Lower bounds from smaller clusters, for charges (+4, +3, −3, −3) of masses (2, 2, 1.5, 1) in a plane

Four point charges move in a continuous plane, with H = Σ pᵢ²/2mᵢ + Σᵢ<ⱼ qᵢqⱼ/rᵢⱼ and ħ = 1. Particles 1 to 4 have charges +4, +3, −3, −3 and masses 2, 2, 1.5, 1. E is the bottom of the spectrum, at zero total momentum. Labels such as 13 name groups of particles. Bound E by splitting H.

Bounds are rounded outwards (lower ones down, upper ones up), with each ν in the sums over pairs rounded down. Gaps, and percentages of them, come from the printed numbers.

If H is split into pieces, E is at least the sum of their ground energies. An attraction −g/r with kinetic energy νk²/2, where the momentum k is conjugate to the separation, has the ground energy −2g²/ν. An isolated pair has ν = 1/mᵢ + 1/mⱼ:
attracting pairs | g | ν | energy alone
13 | 12 | 7/6 | −246.9
14 | 12 | 1.5 | −192
23 | 9 | 7/6 | −972/7
24 | 9 | 1.5 | −108

Drop the repulsions (12, 34) and divide each particle's kinetic energy equally among its attractions. Rounded down, the pairs get ν₁₃ = ν₂₃ = 7/12; ν₁₄ = ν₂₄ = 0.75, so E ≥ −2[144/(7/12) + 144/0.75 + 81/(7/12) + 81/0.75] ≥ −1371.5. Better, particle 1 gives 0.69 to 13 and 0.31 to 14; 2 gives 0.65 to 23 and 0.35 to 24; 3 gives 0.63 to 13 and 0.37 to 23; 4 gives 0.61 to 14 and 0.39 to 24. Then ν₁₃ = ν₁₄ = 0.765; ν₂₃ = 0.5716; ν₂₄ = 0.565, and E ≥ −2[2 × 144/0.765 + 81/0.5716 + 81/0.565] ≥ −1323.1.

At zero total momentum p₁ can be eliminated, and any combination Σcₙpₙ with cⱼ − cᵢ = 1 (and c₁ = 0) is conjugate to the separation of i and j. A semidefinite program picks
k₁₃ = 0.535p₂ + p₃ + 0.339p₄, ν₁₃ = 0.967
k₁₄ = 0.411p₂ + 0.251p₃ + p₄, ν₁₄ = 1.125
k₂₃ = −0.626p₂ + 0.374p₃ − 0.174p₄, ν₂₃ = 0.809
k₂₄ = −0.488p₂ − 0.126p₃ + 0.512p₄, ν₂₄ = 0.905
To three decimals, Σνk² is 0.999p₂² + 1.165p₃² + 1.498p₄² + 0.999p₂·p₃ + p₂·p₄ + 0.998p₃·p₄, and twice the kinetic energy is p₂² + 1.167p₃² + 1.5p₄² + p₂·p₃ + p₂·p₄ + p₃·p₄. Unrounded, the latter minus the former is positive semidefinite. So E ≥ −2[144/0.967 + 144/1.125 + 81/0.809 + 81/0.905] ≥ −933.1.

A triple can also keep part of a repulsion. Each takes a positive part of the kinetic form, which fixes its three ν (rounded here, with their shares of the isolated values; the rest of each is spent in triples that lack that pair). Its energy is at least inf (hφ)/φ for its Hamiltonian h and any φ > 0 (Barta). Here log φ is a polynomial of 255 terms in compactified distances, and Bernstein expansions verify the infimum. With optimized shares:
134: potential −6/r₁₃ − 7.56/r₁₄ + 7.56/r₃₄, with ν₁₃ = 0.5566 (48%), ν₁₄ = 0.8217 (55%), ν₃₄ = 0.2608 (16%). Its pair 14 alone would have −139.1, and the triple is above −153.32, by a smaller φ of 107 terms.
234: potential −1.17/r₂₃ − 2.07/r₂₄ + 1.44/r₃₄, with ν₂₃ = 0.1532 (13%), ν₂₄ = 0.2967 (20%), ν₃₄ = 0.0483 (2.9%). Its pair 24 alone would have −28.88, and the triple is above −33.36, by a smaller φ of 71 terms.
123: potential −6/r₁₃ − 7.83/r₂₃ + 7.32/r₁₂, with ν₁₃ = 0.5905 (51%), ν₂₃ = 0.9068 (78%), ν₁₂ = 0.1979 (20%). Its pair 23 alone would have −135.2, and the triple is above −153.11, by a smaller φ of 107 terms.
124: potential −4.44/r₁₄ − 6.93/r₂₄ + 4.68/r₁₂, with ν₁₄ = 0.6217 (41%), ν₂₄ = 1.0256 (68%), ν₁₂ = 0.1403 (14%). Its pair 24 alone would have −93.65, and the triple is above −109.45.
So E ≥ −153.32 − 33.36 − 153.11 − 109.45 ≥ −449.3.

From above, 200 correlated Gaussians give E ≤ −381.5, in ball arithmetic. Relative to that energy:
pieces | E ≥ | gap | seconds
pairs, equal shares | −1371.5 | 260% | –
pairs, tuned shares | −1323.1 | 247% | –
pairs, mixed momenta | −933.1 | 145% | 0.04
triples | −449.3 | 18% | 350
Thus −449.3 ≤ E ≤ −381.5, from the row for triples. Triples close 88% of the gap that pairs leave.

The rest is uncertified. The triples' own trial energies add up to −433.6, so up to about 23% of their gap comes from bounding them, and the rest from the splitting. With the repulsions dropped, the best triples would give about −894. In the Gaussian state the repulsion is 154 (12) and 130 (34), or 51% of the pairs' gap of 551.6. Each triple's mean in that state exceeds its bound. The last column is the loss, relative to |E|, of the best splitting without that triple and its copies.
triple | mean | excess, over all copies | loss without it
134 | −128.18 | 25.14 | 19%
234 | −22.33 | 11.03 | 0.53%
123 | −135.92 | 17.19 | 20%
124 | −95.17 | 14.28 | 12%

The relaxations' optimal ⟨1/r⟩, beside the Gaussian state's:
pairs | coupling | pairs' optimum | triples' optimum | Gaussians
12 | +12 | dropped | 12 | 12.8
13 | −12 | 49.6 | 32 | 33.7
14 | −12 | 42.7 | 25 | 22.9
23 | −9 | 44.5 | 25 | 20.3
24 | −9 | 39.8 | 23 | 20.5
34 | +9 | dropped | 11 | 14.4